Certifying the spin gap of a C₁₂H₁₂ non-Kekulé diradical with one square in the Hubbard model

The molecule is C₁₂H₁₂, with the SMILES [CH2]C(=C)C=C(C([CH2])=C)C1=CC=C1. Its 12 carbons, numbered in that order, have one π orbital each, and the 12 bonds are 1–2–3, 4–5–6–7, 9–10–11–12, 2–4, 5–9, 6–8 and 9–12. The Hamiltonian is H = −t Σ hᵢⱼ + U Σ nᵢ↑nᵢ↓, where hᵢⱼ = Σσ (c†ᵢσ cⱼσ + h.c.) hops along a bond. Here t = 1 and U = 3, so energies are in units of t.

For 12 π electrons in this finite lattice model, E(S) is the lowest energy with total spin S. Which spin lies lowest, and by how much?

Bounds are rounded outwards (lower ones down, upper ones up). Gaps and ratios come from the rounded numbers.

The Hückel levels are ±2.327, ±1.848, ±1.608, ±0.765 and 0 (four times), so 12 free electrons leave an open shell, with four in the four orbitals at 0. Atoms 1, 3, 4, 6, 9 and 11 form one sublattice, against six in the other, so Lieb's theorem gives S = 0, but not the size of the gap. The table has the first four of the seven possible spins.

S | multiplets | free electrons | E(S) ≤ (Lanczos vector)
0 | 226,512 | −13.10 | −7.4661
1 | 382,239 | −13.10 | −7.4414
2 | 196,625 | −13.10 | −7.2845
3 | 44,044 | −11.57 | −6.4963

The trial states suggest Δ = E(1) − E(0) ≈ 0.0247, but a positive lower bound on Δ needs a lower bound on E(1) above −7.4661. We minimize ⟨H⟩ over moments for which ⟨A†B⟩ is a positive semidefinite matrix, and verify the dual solution in interval arithmetic. The sector enters as ⟨A†Z⟩ = 0 for Z = Σnᵢ − 12 and the total Sᶻ − S and S⁺, which annihilate a multiplet's top state. Moments are averaged over particle–hole conjugation and the eight permutations of the atoms that preserve H. Rung 0 draws A and B from 1, cᵢσ, nᵢ, nᵢ↑nᵢ↓, cᵢ↑cᵢ↓ and the spins Sᵢ, and each later rung adds a family, all together with adjoints, spin-rotated images and i ↔ j.

rung | added | moments | seconds | E(0) ≥ | E(1) ≥ | Δ ≥ | Δ ≤
0 | – | 185 and 327 | 0.3 | −13.0961 | −13.0961 | −5.6300 | 5.6547
1 | nᵢ↓cᵢ↑ on the 12 atoms | 240 and 441 | 0.3 | −8.5697 | −8.4070 | −0.9409 | 1.1283
2 | Sᶻᵢcⱼ↑ + S⁻ᵢcⱼ↓ on the 12 bonds | 414 and 821 | 1.1 | −7.8691 | −7.8049 | −0.3388 | 0.4277
3 | Sᶻᵢcₖ↑ + S⁻ᵢcₖ↓ on the 14 pairs i, k two bonds apart | 755 and 1554 | 4.9 | −7.6149 | −7.6032 | −0.1371 | 0.1735
4 | nᵢcⱼ↑ on the 12 bonds | 1105 and 2306 | 13 | −7.6054 | −7.5930 | −0.1269 | 0.1640
5 | c†ᵢσ cⱼσ′ and cᵢσ cⱼσ′ on the 12 bonds | 1280 and 2702 | 18 | −7.6037 | −7.5897 | −0.1236 | 0.1623
6 | c†ⱼ↓cᵢ↑cᵢ↓ on the 12 bonds | 1702 and 3587 | 31 | −7.5840 | −7.5697 | −0.1036 | 0.1426

No rung proves Δ > 0: the last leaves 0.1283 between the bounds on E(1), which is 5.2 times the expected gap. The differences of each rung's two lower bounds, 0.1627, 0.0642, 0.0117, 0.0124, 0.0140 and 0.0143 from rung 1 on, are only estimates. At rung 3, a rotation-invariant mixture with only ⟨S²⟩ ≥ 2 has 755 moments and gives E(1) ≥ −7.6200, a loss of 0.0168. Keeping Sᶻ = 1 but dropping the condition on S⁺ gives −7.6056, a loss of 0.0024.

Some uncertified moments at rung 6, beside the symmetry-averaged trial states', are:

moment | S = 0, optimum | S = 0, trial | S = 1, optimum | S = 1, trial
⟨Sᶻ₁⟩ | 0.000 | 0.000 | 0.229 | 0.273
⟨Sᶻ₂⟩ | 0.000 | 0.000 | −0.058 | −0.075
⟨Sᶻ₄⟩ | 0.000 | 0.000 | 0.028 | 0.035
⟨Sᶻ₅⟩ | 0.000 | 0.000 | 0.004 | −0.005
⟨Sᶻ₆⟩ | 0.000 | 0.000 | −0.058 | −0.079
⟨Sᶻ₇⟩ | 0.000 | 0.000 | 0.215 | 0.280
⟨Sᶻ₉⟩ | 0.000 | 0.000 | −0.009 | 0.013
⟨Sᶻ₁₀⟩ | 0.000 | 0.000 | 0.110 | −0.003
⟨h₁₂⟩ | 1.047 | 1.067 | 1.047 | 1.072
⟨h₂₄⟩ | 0.869 | 0.817 | 0.860 | 0.793
⟨h₄₅⟩ | 1.143 | 1.171 | 1.139 | 1.183
⟨h₅₆⟩ | 0.729 | 0.699 | 0.722 | 0.666
⟨h₅₉⟩ | 0.938 | 0.897 | 0.944 | 0.904
⟨h₆₇⟩ | 1.093 | 1.101 | 1.093 | 1.108
⟨h₉,₁₀⟩ | 0.800 | 0.790 | 0.797 | 0.789
⟨h₁₀,₁₁⟩ | 0.930 | 0.929 | 0.933 | 0.930
electrons per orbital at −1.608 | 1.867 | 1.863 | 1.865 | 1.855
electrons per orbital at −0.765 | 1.735 | 1.719 | 1.734 | 1.731
electrons per orbital at 0.000 | 1.000 | 1.000 | 1.000 | 1.000
electrons per orbital at 0.765 | 0.265 | 0.281 | 0.266 | 0.269

For other values of U the first rungs give these lower bounds on Δ.

U | E(0) ≤ | E(1) ≤ | difference | rung 1 | rung 2 | rung 3 | rung 4
1 | −10.799 | −10.791 | 0.008 | −0.419 | −0.139 | −0.066 | −0.061
2 | −8.938 | −8.918 | 0.020 | −0.729 | −0.255 | −0.109 | −0.101
4 | −6.320 | −6.294 | 0.026 | −1.062 | −0.388 | −0.150 | −0.139
8 | −3.739 | −3.719 | 0.020 | −1.039 | −0.375 | −0.112 | −0.106
16 | −1.981 | −1.970 | 0.011 | −0.690 | −0.237 | −0.045 | −0.042